A wire network of nine cells at flux 1/2 per square

1 2 · ·
3 4 4 ·
5 4 6 ·
7 4 8 9

Equal digits mark the unit squares of one cell, and thin wires follow the cells' outlines. With f = 1/2 flux quanta per square, bound the lowest eigenvalue λ of (−i d/ds − a)², where a is the vector potential along a wire and junctions are Kirchhoff. In a superconductor, λ sets the Little–Parks shift of Tc.

Bounds are rounded outwards (lower ones down, upper ones up). Percentages come from the printed bounds.

From the picture's lower left corner, the junctions are at A(1, 4), B(0, 3), C(1, 3), D(2, 3), E(0, 2), F(1, 2), G(3, 2), H(0, 1), I(1, 1), J(2, 1), K(3, 1), L(1, 0), M(2, 0), N(3, 0). A ring of length P whose flux is δ from an integer costs at least (2πδ/P)². Share out each wire's kinetic energy among rings:

cells enclosed | wires | P | flux | level | share | share×level ≥
1 | AB AC BC | 4 | 1/2 | π²/16 | 1/6 | 0.1028
2 | AC AD CD | 4 | 1/2 | π²/16 | 1/6 | 0.1028
3 | BC BE CF EF | 4 | 1/2 | π²/16 | 1/6 | 0.1028
5 | EF EH FI HI | 4 | 1/2 | π²/16 | 1/6 | 0.1028
6 | GJ GK JK | 4 | 1/2 | π²/16 | 1/6 | 0.1028
7 | HI HL IL | 4 | 1/2 | π²/16 | 1/6 | 0.1028
8 | JK JM KN MN | 4 | 1/2 | π²/16 | 1/6 | 0.1028
9 | KN KN′ | 4 | 1/2 | π²/16 | 1/6 | 0.1028
4, 6 | CD CF DG FI GK IL JK JM LM | 10 | 5/2 | π²/100 | 2/3 | 0.0657
2, 4, 6, 8 | AC AD CF DG FI GK IL KN LM MN | 12 | 7/2 | π²/144 | 1/6 | 0.0114
3, 4, 5, 7 | BC BE CD DG EH GJ HL JM LM | 12 | 7/2 | π²/144 | 1/6 | 0.0114

No wire's shares may exceed 1 in all, and each wire collects share×level from every ring through it. The phase θ is for later.

wire | cells beside it | ℓ | θ = 2πf∫x dy | share used | cost per probability
AB | 1 | 2 | 0 | 1/6 | 0.1028
AC | 1, 2 | 1 | −π | 1/2 | 0.1028 + 0.1028 + 0.0114 = 0.2170
AD | 2 | 2 | −2π | 1/3 | 0.1028 + 0.0114 = 0.1142
BC | 1, 3 | 1 | 0 | 1/2 | 0.1028 + 0.1028 + 0.0114 = 0.2170
BE | 3 | 1 | 0 | 1/3 | 0.1028 + 0.0114 = 0.1142
CD | 2, 4 | 1 | 0 | 1 | 0.1028 + 0.0657 + 0.0114 = 0.1799
CF | 3, 4 | 1 | −π | 1 | 0.1028 + 0.0657 + 0.0114 = 0.1799
DG | 4 | 2 | −3π | 1 | 0.0657 + 0.0114 + 0.0114 = 0.0885
EF | 3, 5 | 1 | 0 | 1/3 | 0.1028 + 0.1028 = 0.2056
EH | 5 | 1 | 0 | 1/3 | 0.1028 + 0.0114 = 0.1142
FI | 4, 5 | 1 | −π | 1 | 0.1028 + 0.0657 + 0.0114 = 0.1799
GJ | 4, 6 | 2 | −2π | 1/3 | 0.1028 + 0.0114 = 0.1142
GK | 6 | 1 | −3π | 1 | 0.1028 + 0.0657 + 0.0114 = 0.1799
HI | 5, 7 | 1 | 0 | 1/3 | 0.1028 + 0.1028 = 0.2056
HL | 7 | 2 | 0 | 1/3 | 0.1028 + 0.0114 = 0.1142
IL | 4, 7 | 1 | −π | 1 | 0.1028 + 0.0657 + 0.0114 = 0.1799
JK | 6, 8 | 1 | 0 | 1 | 0.1028 + 0.1028 + 0.0657 = 0.2713
JM | 4, 8 | 1 | −2π | 1 | 0.1028 + 0.0657 + 0.0114 = 0.1799
KN | 8, 9 | 1 | −3π | 1/2 | 0.1028 + 0.1028 + 0.0114 = 0.2170
KN′ | 9 | 3 | −4π | 1/6 | 0.1028
LM | 4 | 1 | 0 | 1 | 0.0657 + 0.0114 + 0.0114 = 0.0885
MN | 8 | 1 | 0 | 1/3 | 0.1028 + 0.0114 = 0.1142

The cheapest wire bounds the whole, so λ ≥ 0.0885, set by DG and LM. From above, London's trial state has constant modulus. If its phase winds (0, 1, 1, 2, 0, 0, 1, 1, 0) times around the cells, its loop currents 2πj obey Kirchhoff's equations, with lengths as resistances and winding − flux as the source:

4j₁ − j₂ − j₃ = −1/2
−j₁ + 4j₂ − j₄ = 1 − 1/2
−j₁ + 4j₃ − j₄ − j₅ = 1 − 1/2
−j₂ − j₃ + 10j₄ − j₅ − 2j₆ − j₇ − j₈ = 2 − 2
−j₃ − j₄ + 4j₅ − j₇ = −1/2
−2j₄ + 4j₆ − j₈ = −1/2
−j₄ − j₅ + 4j₇ = 1 − 1/2
−j₄ − j₆ + 4j₈ − j₉ = 1 − 1/2
−j₈ + 4j₉ = −1/2

Thus j ≈ (−0.0749, 0.1091, 0.0911, 0.0114, −0.0719, −0.1002, 0.1099, 0.0763, −0.1059), and Σj×(right side) ≈ 0.3697. Times 4π², over the total length 29, this gives λ ≤ 0.5033. The windings (0, 1, 1, 2, 0, 1, 1, 0, 1) give the next-lowest value, 0.5284.

Solving on each wire gives an exact count. The levels below k² number Σ⌊kℓ/π⌋ plus the negative pivots of the Hermitian matrix with diagonal Σ cot kℓ and off-diagonals −Σexp(iθ)/sin kℓ.

Here every kℓ is below π, so only the pivots count.

k | pivots, A to N | count
0.6154 | 2.12, 2.65, 3.96, 1.21, 2.83, 2.72, 1.11, 1.85, 2.28, 2.12, 1.13, 2.12, 1.42, 0.0059 | 0
0.6155 | 2.12, 2.65, 3.96, 1.21, 2.83, 2.72, 1.11, 1.85, 2.28, 2.12, 1.13, 2.12, 1.41, −0.0015 | 1

The count gives 0.37871 ≤ λ ≤ 0.37885. The rings reach 23% of that upper bound, and London's exceeds it by 33%.

The three methods at this and other fields:

flux f | rings' bound, best shares | λ | London's bound | windings
1/20 | 0.0165 | 0.0336 to 0.0337 | 0.0343 | (0, 0, 0, 0, 0, 0, 0, 0, 0)
1/10 | 0.0322 | 0.0625 to 0.0626 | 0.0648 | (0, 0, 0, 1, 0, 0, 0, 0, 0)
1/5 | 0.0438 | 0.178 to 0.179 | 0.205 | (0, 0, 0, 1, 0, 0, 0, 0, 0)
3/10 | 0.0735 | 0.311 to 0.312 | 0.402 | (0, 0, 0, 2, 0, 0, 0, 0, 0)
2/5 | 0.0588 | 0.358 to 0.359 | 0.489 | (1, 0, 0, 2, 1, 0, 0, 1, 0)
1/2 | 0.0907 | 0.37871 to 0.37885 | 0.504 | (0, 1, 1, 2, 0, 0, 1, 1, 0)